The saturation field of the spin-½ Ising–Heisenberg trimerized chain

Each cell n ∈ ℤ has spins aₙ, bₙ and cₙ of length ½ (ħ = 1), and

H = H₀ − h Sᶻ_total, with H₀ = Σₙ [aₙ·bₙ + bₙ·cₙ − cᶻₙaᶻₙ₊₁].

Bracket h_sat, the least h at which the polarized state is a ground state.

Bounds and percentage ranges are rounded outwards (lower ends down, upper ends up), but values after ≈ are rounded to the nearest. Excesses come from the printed numbers.

The polarized state has ⟨H₀⟩ = 2 × 1/4 − 1/4 = 0.25 per cell. A magnon (one spin lowered by a step) of momentum k costs an eigenvalue of h + T, where the Hermitian matrix T has

T_aa = 0, T_bb = −1, T_cc = 0, T_ab = 0.5, T_ac = 0, T_bc = 0.5.

At every k, det(h + T) = h(h² − h − 0.5). The largest root in h is the same at every k (a flat band). Below it a magnon lowers the energy, so h_sat ≥ h₁ = (1 + √3)/2 ≈ 1.36603.

For each spin let ν = ½ − Sᶻ and β = S⁺. Then, summing the quadratic form over sites, H = const + β†(h + T)β + V, with

V = Σₙ [ν(aₙ)ν(bₙ) + ν(bₙ)ν(cₙ) − ν(cₙ)ν(aₙ₊₁)].

Magnons attract through ν(cₙ)ν(aₙ₊₁), so h₁ might not suffice.

N magnons that change H₀ by E prove h_sat ≥ −E/N. On Bloch sums of the magnon pairs a₁b₂, b₁a₂, b₁b₂ and c₁b₂ with momentum 0, H₀ changes by [[−1, 0, 0.5, 0], [0, −1, 0.5, 0], [0.5, 0.5, −2, 0.5], [0, 0, 0.5, −1]], with lowest level at most −2.4999, so h_sat ≥ 1.2499, not yet above h₁. Each row below limits the span from the first magnon to the last, in sites ordered a₁, b₁, c₁, a₂, …, which cramps the larger N.

N | greatest span | states | momentum | mean span | h_sat ≥ | above h₁?
2 | 48 | 144 | 0 | 2.9 | 1.37511 | yes
3 | 24 | 828 | 0 | 5.9 | 1.37782 | yes
4 | 16 | 1680 | 0 | 8.9 | 1.37918 | yes
5 | 12 | 1485 | 0 | 11.6 | 1.32618 | no
6 | 12 | 2376 | 0 | 11.4 | 1.05327 | no

The four magnons favour b₁b₂b₃b₄ (35%), b₁b₂b₃a₄ (5.2%) and c₁b₂b₃b₄ (5.2%), with the rest spread over other configurations. A matrix-product state of bond dimension 8 has ⟨H₀⟩ ≤ −1.133281 and ⟨Sᶻ⟩ ≥ 0.499999 per cell, which gives h_sat ≥ (0.25 + 1.133281)/(1.5 − 0.499999) ≥ 1.38327.

From above, H is the sum of the translates of

K = a₂·b₂ + b₁·c₁ − cᶻ₁aᶻ₂ − h[aᶻ₂ + (1/2) (bᶻ₁ + bᶻ₂) + cᶻ₁],

whose polarized state lies below all its states with 1, 2, 3 and 4 magnons beyond h ≈ 1.366, 1.38571, 0.345 and 0.000, so h_sat ≤ 1.3858. Longer runs of sites, and added terms that cancel between translates, give these upper bounds:

best cluster tried of each length | equal shares | best terms added | excess over 1.38327 | time
b₁…b₂ | 1.3858 | 1.3858 | 0.18% | 0.04 s
c₁…a₃ | 1.781 | 1.38358 | 0.022% | 0.05 s
a₁…c₂ | 1.413 | 1.38358 | 0.022% | 0.08 s
b₁…b₃ | 1.896 | 1.38330 | 0.0022% | 0.1 s
a₁…b₃ | 1.684 | 1.38329 | 0.0014% | 0.3 s
b₁…a₄ | 1.772 | 1.38329 | 0.0014% | 1 s

So 1.38327 ≤ h_sat ≤ 1.38329, which exceeds h₁ by 1.2 to 1.3%. The lower bound comes from the matrix-product state, and the upper from the row a₁…b₃, by separate certificates that are not printed.

With coupling g on cᶻₙaᶻₙ₊₁, and 2, 3 and 4 magnons kept within spans of only 32, 16 and 10 sites, which can understate or hide their binding:

g | h₁ | reached at | from 2 to 4 magnons | best upper bound on b₁…a₄
−0.25 | (11 + 3√17)/16 ≈ 1.4606 | every k | 1.4647 (N = 3) | 1.4668
−0.5 | (5 + √41)/8 ≈ 1.4254 | every k | 1.4328 (N = 3) | 1.4365
−1.5 | (3 + √57)/8 ≈ 1.3187 | every k | 1.3325 (N = 3) | 1.3390
−2 | (1 + √17)/4 ≈ 1.2808 | every k | 1.2952 (N = 3) | 1.3019
−3 | √6/2 ≈ 1.2247 | every k | 1.2381 (N = 3) | 1.2445